Finite-size gap criteria for a qutrit chain with a matrix-product ground state

On an infinite chain with the states |0⟩, |1⟩, |2⟩, Ω has amplitudes ⋯A(s₁)A(s₂)⋯, where
A(0) = [[0,0,0], [1,0,0], [0,1,0]]
A(1) = [[0,1,0], [0,0,−3], [0,0,0]]
A(2) = [[2,0,0], [0,1,0], [0,0,−2]]
In H = Σhᵢ, each h projects 3 adjacent sites on the kernel of their density matrix in Ω. Bound the bulk gap Δ.

All bounds are rounded outwards (lower ones down, upper ones up). The percentage width comes from the printed bounds, as does the percentage after “at least”, which is rounded down.

The entries of A(s₁)A(s₂)A(s₃) give the 3-site states that occur in Ω:
(1,1): 2|102⟩ + |120⟩ + 2|210⟩ + 8|222⟩
(1,2): |101⟩ − 3|110⟩ + |122⟩ + 2|212⟩ + 4|221⟩
(1,3): 6|112⟩ − 3|121⟩ − 6|211⟩
(2,1): |010⟩ + 4|022⟩ − 3|100⟩ + 2|202⟩ + |220⟩
(2,2): |012⟩ + 2|021⟩ − 3|102⟩ + 6|120⟩ + |201⟩ − 3|210⟩ + |222⟩
(2,3): −3|011⟩ + 9|101⟩ − 12|122⟩ + 6|212⟩ − 3|221⟩
(3,1): 2|002⟩ + |020⟩ − 2|200⟩
(3,2): |001⟩ − 3|010⟩ + |022⟩ − 2|202⟩ + 4|220⟩
(3,3): 6|012⟩ − 3|021⟩ + 6|201⟩ − 8|222⟩
They span 9 of 27 dimensions. Products of length 2 span all 3×3 matrices and 3 sites have exactly 9 zero-energy states. So on any longer stretch those differ only by their end indices, and Ω is the infinite chain's only one. The range of h is the orthogonal complement, spanned by these vectors:
|000⟩
|111⟩
|010⟩ + |022⟩ + |100⟩ − |202⟩; |001⟩ + |022⟩ + 2|100⟩ + |202⟩; 2|001⟩ − |100⟩ − |202⟩ − |220⟩; 2|001⟩ + |010⟩ − |022⟩ + |202⟩ + |220⟩
|002⟩ + |200⟩; |002⟩ − 2|020⟩
|101⟩ + |110⟩ − |212⟩ + |221⟩; |011⟩ − |101⟩ + |110⟩ + 2|212⟩; 2|011⟩ − |110⟩ − |122⟩ − |212⟩; 2|011⟩ + |101⟩ + |122⟩ + |212⟩ − |221⟩
|012⟩ − |201⟩; |102⟩ − |210⟩; 2|012⟩ + 6|021⟩ + |102⟩ − 2|120⟩ + |201⟩; 8|012⟩ − 8|021⟩ − 24|102⟩ − 26|120⟩ + 8|201⟩ − 23|210⟩ + 15|222⟩
|112⟩ + |211⟩; |112⟩ + 2|121⟩

H² is H plus anticommutators, and only those of overlapping terms can be negative. Projectors obey {h₁,h₂} ≥ −c(h₁ + h₂), where c² is the largest eigenvalue x < 1 of h₁h₂. Its distinct blocks with such an x above 0:
On the 10 states connected to |0001⟩ h₁ and h₂ have ranks 7 and 7; (x − 1)⁵(331776x² − 101881x + 3600) = 0; x = 0.2663
On the 19 states connected to |0011⟩ h₁ and h₂ have ranks 12 and 12; x = 0.2663
On the 16 states connected to |0012⟩ h₁ and h₂ have ranks 10 and 10; (2109168x − 483203)²(x − 1)⁶ = 0; x = 0.2291
So c ≤ 0.517, and likewise 0.919 at distance 2: H² ≥ (1 − 2Σc)H has coefficient −1.872 and fails.

Finite-size criteria. Let εₘ be the least nonzero level of m consecutive terms. Here ε₅ ≥ 0.2928, so for weights wⱼ the translates of (Σwⱼhⱼ)² sum to at least ε₅(Σwⱼ)²H/5, by Cauchy–Schwarz. That sum counts the products of terms n apart with weight qₙ = Σwⱼwⱼ₊ₙ. Compared with q₂H², it lacks only products of commuting terms, which are ≥ 0, and h² = h and {h,h′} ≤ h² + h′² bound its excess.
Knabe's flat weights: w = (1, 1, 1, 1, 1), q = (5, 4, 3, 2, 1), so 3H² + 4H ≥ (5²/5)·0.2928H, which is empty unless ε₅ > 4/5.
Gosset and Mozgunov's j(m + 1 − j): w = (5, 8, 9, 8, 5), q = (259, 224, 154, 80, 25), so 154H² + 245H ≥ (35²/5)·0.2928H, which is empty unless ε₅ > 1.

The transfer map E(X) = ΣA(s)XA(s)ᵀ is [[4,1,0], [1,1,9], [0,1,4]] on X₁₁,X₂₂,X₃₃, [[2,−3], [1,−2]] on X₁₂,X₂₃ (likewise transposed) and −4 on X₁₃ (likewise transposed). From (x + 4)²(x + 1)³(x − 1)²(x − 4)(x − 6) = 0 its top eigenvalue is λ = 6, with left eigenvector L = diag(1, 2, 9) and right R = diag(1, 2, 1). The next in modulus is 4, so the correlation length is 2.47.

One site has density matrix [[5,0,0], [0,5,0], [0,0,11]]/21. A single mode Σₓe^(ikx)(Oₓ − ⟨O⟩)Ω is orthogonal to Ω, so Δ is at most its energy f/S, where f and S are the Fourier sums over all x of ⟨O₀†HOₓ⟩ and of the connected Cₓ = ⟨O₀†Oₓ⟩. Leaving out each O that repeats a bound:
O | ⟨O⟩ | C₀, C₁, C₂ | f | k | S | Δ ≤
|0⟩⟨0| | 5/21 | 80/441, −137/3528, 11/21168 | 0.3317 − 0.1994 cos k − 0.02553 cos 2k | 0 | 260/3087 | 1.27
|0⟩⟨1| | 0 | 5/21, −1/42, 1/63 | 0.4731 + 0.07630 cos k − 0.03908 cos 2k | π | 8/21 | 0.940
|0⟩⟨2| | 0 | 11/21, −4/63, 2/189 | 0.954 − 0.0841 cos k − 0.00368 cos 2k | π | 71/105 | 1.53
|2⟩⟨0| | 0 | 5/21, −4/63, 2/189 | 0.397 − 0.125 cos k + 0.00960 cos 2k | π | 41/105 | 1.37
Optimizing a plane wave of one tensor B that replaces the A's on 1, 2, 3, 4 sites (18, 54, 162, 486 parameters, 1 s) gives Δ ≤ 0.244, 0.233, 0.223, 0.219 at k = 0.

The lower bounds from each length follow, but no length makes a finite-size criterion positive. A semidefinite program also finds a γ for which H² − γH splits into positive m-term pieces and positive distant products, so Δ ≥ γ.
m | largest matrix | εₘ ≥ | unknowns in the program | γ | seconds
3 | 51 | 0.4280 | 458 | fails (≈ −0.018) | 0.2
4 | 141 | 0.3466 | 4210 | 0.0441 | 13
5 | 393 | 0.2928 | – | not run | 0.3

So 0.0441 ≤ Δ ≤ 0.219, a width of 80% of the upper bound. The level ε₅ exceeds Δ by at least 33%.

Multiplying A(2) by t and rebuilding h gives these brackets, from γ on 3 terms and B on 3 sites:
t | correlation length | Δ
1/3 | 5.69 | 0.0552 to 0.0602
1/2 | 2.51 | 0.255 to 0.276
1 | 2.47 | 0 to 0.223
2 | 20.9 | 0 to 0.00175
3 | 99.0 | 0 to 0.0000637